A particle in a convex pentagon

The vertices are A(0, 0), B(1, 0), C(4, 3), D(1, 3) and E(0, 1). Bound the lowest eigenvalue λ of the continuum −∇² with hard walls.

Bounds are rounded outwards (lower ones down, upper ones up), and mean energies are rounded up. Gaps and errors come from the printed bounds.

Each side has a linear function d that vanishes on it, and a point's distance from it is d/|∇d|.

side | function | length | value at (3/2, 2) | length/distance
AB | d₁ = y | 1 | 2 | 1/2
BC | d₂ = y + 1 − x | 3√2 | 3/2 | 4
CD | d₃ = 3 − y | 3 | 1 | 3
DE | d₄ = 2x + 1 − y | √5 | 2 | 5/2
EA | d₅ = x | 1 | 3/2 | 2/3

The area is S = 6.5, the perimeter P = 11.4787, and the last column adds up to Q = 10.667. As 2d₂ + d₃ + d₄ = 6, the inradius is R ≤ 6/(2√2 + 1 + √5) ≤ 0.9894. With j = 2.4048255… the first zero of J₀, the classical inequalities for convex regions give:

name | inequality | bound
Hersch | λ ≥ (π/2R)² | 2.520
Makai | λ ≥ (πP/4S)² | 1.923
Faber–Krahn | λ ≥ πj²/S | 2.795
Pólya–Szegő | λ ≤ j²Q/2S | 4.746
Pólya | λ ≤ (πP/2S)² | 7.695

Next, |∇ψ|² = (1/13)(2∂xψ + 3∂yψ)² + (1/13)(3∂xψ − 2∂yψ)². The longest chords in these directions are 1×(2, 3) (between B and (3, 3)) and (3/5)×(3, −2) (between D and (14/5, 9/5)). On a chord t×v, the squared derivative along v costs at least π²/t², so λ ≥ π²(1/13 + 25/117) ≥ 2.868.

Barta's bound is the infimum of −∇²φ/φ for a positive φ. With φ = d₂ d₃^0.6 d₄^0.7 d₅^0.2 that ratio is

0.24/d₃² + 1.05/d₄² + 0.16/d₅² + 1.2/(d₂d₃) + 4.2/(d₂d₄) + 0.4/(d₂d₅) − 0.84/(d₃d₄) − 0.56/(d₄d₅).

Exact Bernstein coefficients on 14 triangles show it to be at least 2.33. At (1.4, 2), where d = (2, 1.6, 1, 1.8, 1.4), it is 2.344. This bound is below Faber–Krahn's.

Crouzeix–Raviart elements prove λ₂ ≥ 6.63, so Temple's bound is mean − variance/(6.63 − mean). The trial states are d₁d₂d₃d₄d₅ times a polynomial. The mean energy and variance below belong to the polynomial that is best for Temple, and Rayleigh's upper bound has its own.

degree | terms | mean | variance | Temple | Rayleigh | gap/Rayleigh | time
0 | 1 | 5.580 | 29.4 | no bound | 5.580 | – | 5 ms
1 | 3 | 4.123 | 3.243 | 2.829 | 4.037 | 30% | 5 ms
2 | 6 | 4.006 | 2.324 | 3.120 | 3.912 | 20% | 10 ms
4 | 15 | 4.217 | 1.234 | 3.705 | 3.892 | 4.8% | 10 ms
6 | 28 | 4.242 | 1.09 | 3.785 | 3.883 | 2.5% | 20 ms
8 | 45 | 4.225 | 0.977 | 3.818 | 3.8799 | 1.6% | 30 ms

Lehmann–Goerisch with 576 quintic finite-element functions gives 3.877739 ≤ λ ≤ 3.877742. Measured from the latter, Temple's error at degree 8 is about 28 times Rayleigh's. At E, with 153.4°, ψ grows as r^1.17, but these polynomials as r².